Two-photon Rabi model with a Stark term: lowest level of a sector

A doublet (σz = ±1, σ₊ = σ₋† = |↑⟩⟨↓|) couples to an untruncated oscillator a. In units of a's quantum,
H = a†a + 2.5σz + 0.25σz a†a + 0.2(a² + a†²)(σ₊ + σ₋).
Enclose the lowest energy E among the states that H connects to |0,↓⟩ (no quanta).

Bounds are rounded outwards (lower ones down, upper ones up). Gaps, misses and percentage errors come from the printed numbers.

a²σ₊ annihilates |0,↓⟩, and a†²σ₊ and a†²σ₋ alternately generate |0,↓⟩, |2,↑⟩, |4,↓⟩, |6,↑⟩, |8,↓⟩, …. In this chain d(n) = ⟨n|H|n⟩ and β(n) = ⟨n−1|H|n⟩², counting sites from 0.
|4j,↓⟩: d(2j) = 4j − 2.5 − 0.25(4j) = 3j − 2.5, β(2j) = 0.04(4j)(4j−1).
|4j+2,↑⟩: d(2j+1) = (4j+2) + 2.5 + 0.25(4j+2) = 5j + 5, β(2j+1) = 0.04(4j+2)(4j+1).
Thus d = −2.5, 5, 0.5, 10, 3.5, 15, 6.5, 20, … and β = 0, 0.08, 0.48, 1.2, 2.24, 3.6, 5.28, 7.28, ….

For any weight q > 0, a link can lower the energy by at most qψ(n)² + (β/q)ψ(n−1)², by a completed square. So H ≥ diag R, with R(n) = d(n) − q(n) − β(n+1)/q(n+1) and q(0) = 0. The weights q(2j) = 0.2(4j) and q(2j+1) = 4j+2 give
R(2j) = 3j − 2.5 − 0.2(4j) − 0.04(4j+1) = 2.04j − 2.54,
R(2j+1) = 5j + 5 − (4j+2) − 0.2(4j+3) = 0.2j + 2.4.
So R = −2.54, 2.4, −0.5, 2.6, 1.54, … and E ≥ R(0) = −2.54.

Now keep sites 0 to 3 exact. For the tail, q(2j) = 0.64(4j) and q(2j+1) = 0.64(4j+2) give
R(2j) = 3j − 2.5 − 0.64(4j) − 0.0625(4j+1) = 0.19j − 2.5625,
R(2j+1) = 5j + 5 − 0.64(4j+2) − 0.0625(4j+3) = 2.19j + 3.5325.
Beyond site 3, R(n) ≥ R(4) = −2.1825 ≥ x = −2.511, so there the pivots of H − x, eliminated inwards by p(n) = d(n) − x − β(n+1)/p(n+1), are at least q(n). From q(4) = 5.12, rounding down:
p(3): 12.511 − 2.24/5.12 → 12.0735
p(2): 3.011 − 1.2/12.0735 → 2.9116
p(1): 7.511 − 0.48/2.9116 → 7.3461
p(0): 0.011 − 0.08/7.3461 → 0.0001
All are positive, so E ≥ −2.511. The state ψ = (100, −4, 1) has Σψ² = 10017 and Σdψ² = −25000 + 80 + 0.5 = −24919.5, and the links subtract 2(400√0.08 + 4√0.48) ≥ 231.8, so ⟨H⟩ ≤ (−24919.5 − 231.8)/10017 ≤ −2.5108.

The coupling lowers the level by S = d(0) − E ≈ 0.0109. Each row is a separate certificate, whose pivots keep more digits than the worked ones.
last site kept | lower (pivots) | upper (chain cut there) | gap/S | time
1 | −2.51093 | −2.51065 | 0.026 | 2 ms
2 | −2.510910 | −2.510882 | 0.0026 | 2 ms
3 | −2.51089025 | −2.51088994 | 2.8e-5 | 3 ms
4 | −2.510890223 | −2.510890196 | 2.5e-6 | 3 ms

The bound −2.54 misses by 267% of S, of which 26% is ⟨R⟩ − R(0) and 74% the dropped squares. Uncertified, ⟨a†a⟩ ≈ 0.00330 and ⟨σz⟩ ≈ −0.997.

Second-order perturbation theory about site 0 gives −2.5 − 0.08/7.5 ≈ −2.5106667, which is too high by 2.1% of S. Fourth order adds (0.08/7.5²)(0.08/7.5 − 0.48/3) ≈ −0.0002124, and the sum, −2.5108791, is too high by 0.10% of S. Without the odd links (rotating-wave approximation) the lowest level is the unpaired |0,↓⟩, at −2.5, which is too high by 100% of S.

With the couplings scaled by λ, new round weights, and the miss and S taken from each row's upper bound:
λ | bound from the least R | E | its miss/S
0.25 | −2.502500 | [−2.500668, −2.500667] | 275%
0.5 | −2.51000 | [−2.50269, −2.50268] | 273%
1.5 | −2.5900 | [−2.5253, −2.5252] | 257%
2 | −2.7000 | [−2.5470, −2.5469] | 326%